A characteristic polynomial for the quantum dimer model on a Möbius ladder of four rungs

The bonds ⟨ij⟩ are 1–2, 1–5, 1–8, 2–3, 2–6, 3–4, 3–7, 4–5, 4–8, 5–6, 6–7, 7–8. The states are the coverings of all sites by disjoint bonds. Each way of re-pairing two dimers has amplitude −t, and adds v to the energy of the covering that allows it. Enclose the lowest eigenvalue E₀ for
  (a) t = 1; v = −3
  (b) t = 2; v = −3
  (c) t = 2; v = 3

Bounds are rounded outwards (lower ones down, upper ones up). Percentages come from the rounded numbers as printed.

(a) No off-diagonal element is positive, so by Perron–Frobenius some ground state is nonnegative and has every symmetry. Up to the site permutations (1 2 3 4 5 6 7 8) and (1 3)(4 8)(5 7), the amplitudes (with their weights) are ψ₁ on [1–2 3–4 5–6 7–8] (2), ψ₂ on [1–2 3–7 4–8 5–6] (4), ψ₃ on [1–5 2–6 3–7 4–8] (1). The weight w counts the configurations that share an amplitude. H is symmetric for the squared norm Σ wψ², and ⟨H⟩ = Σ wψ(Hψ)/Σ wψ². On the amplitudes, H acts as
  (Hψ)₁ = −6ψ₁ − 2ψ₂
  (Hψ)₂ = −ψ₁ − 6ψ₂ − ψ₃
  (Hψ)₃ = −4ψ₂ − 12ψ₃
The sums of the principal minors, size by size, are −6 − 6 − 12 = −24; 34 + 72 + 68 = 174; −384. So q(x) = det(x − H) = x³ + 24x² + 174x + 384.

Expand about a whole number just below the spectrum: q(−13 + u) = u³ − 15u² + 57u − 19. The roots u are real because H is Hermitian, and positive because the signs alternate. With cₖ the coefficient of uᵏ, Σ 1/u = −c₁/c₀ and Σ 1/u² = (c₁² − 2c₀c₂)/c₀², and each sum exceeds the term of the lowest root. Σ 1/u = 3 gives E₀ ≥ −12.6667 (Newton's step), and Σ 1/u² = (57² − 2·19·15)/19² gives E₀ ≥ −13 + 19/√2679 ≥ −12.6330. The quotient of the sums is a weighted mean of the roots, so E₀ ≤ −13 + 57·19/2679 ≤ −12.5957. The trial state ψ = (1, 2, 12) has Hψ = (−10, −25, −152) and ⟨H⟩ = (−20 − 200 − 1824)/(2 + 16 + 144) = −1022/81 ≤ −12.6172.

Hence −12.6330 ≤ E₀ ≤ −12.6172, a gap of 2.6% of the trial energy's depth below the best unsymmetrized configuration (at −12). Numerically (uncertified) E₀ ≈ −12.6319, so the upper bound has 93% of the slack.

(b) Now
  (Hψ)₁ = −6ψ₁ − 4ψ₂
  (Hψ)₂ = −2ψ₁ − 6ψ₂ − 2ψ₃
  (Hψ)₃ = −8ψ₂ − 12ψ₃
The minors add to −6 − 6 − 12 = −24; 28 + 72 + 56 = 156; −240. So q(x) = x³ + 24x² + 156x + 240.

Now q(−15 + u) = u³ − 21u² + 111u − 75. Σ 1/u = 37/25 gives E₀ ≥ −14.3244, and Σ 1/u² = (111² − 2·75·21)/75² gives E₀ ≥ −15 + 75/√9171 ≥ −14.2169. Their quotient gives E₀ ≤ −15 + 111·75/9171 ≤ −14.0922. The trial state ψ = (1, 2, 7) has Hψ = (−14, −28, −100) and ⟨H⟩ = (−28 − 224 − 700)/(2 + 16 + 49) = −952/67 ≤ −14.2089.

Hence −14.2169 ≤ E₀ ≤ −14.2089, a gap of 0.36% of the trial energy's depth below the best unsymmetrized configuration (at −12). Numerically E₀ ≈ −14.21097, so the lower bound has 74% of the slack.

(c) Now
  (Hψ)₁ = 6ψ₁ − 4ψ₂
  (Hψ)₂ = −2ψ₁ + 6ψ₂ − 2ψ₃
  (Hψ)₃ = −8ψ₂ + 12ψ₃
The minors add to 6 + 6 + 12 = 24; 28 + 72 + 56 = 156; 240. So q(x) = x³ − 24x² + 156x − 240.

Now q(2 + u) = u³ − 18u² + 72u − 16. Σ 1/u = 9/2 gives E₀ ≥ 2.2222, and Σ 1/u² = (72² − 2·16·18)/16² gives E₀ ≥ 2 + 16/√4608 ≥ 2.2357. Their quotient gives E₀ ≤ 2 + 72·16/4608 ≤ 2.2500. The trial state ψ = (11, 10, 8) has Hψ = (26, 22, 16) and ⟨H⟩ = (572 + 880 + 128)/(242 + 400 + 64) = 790/353 ≤ 2.2380.

Hence 2.2357 ≤ E₀ ≤ 2.2380, a gap of 0.061% of the trial energy's depth below the best unsymmetrized configuration (at 6). Numerically E₀ ≈ 2.23596, so the upper bound has 89% of the slack.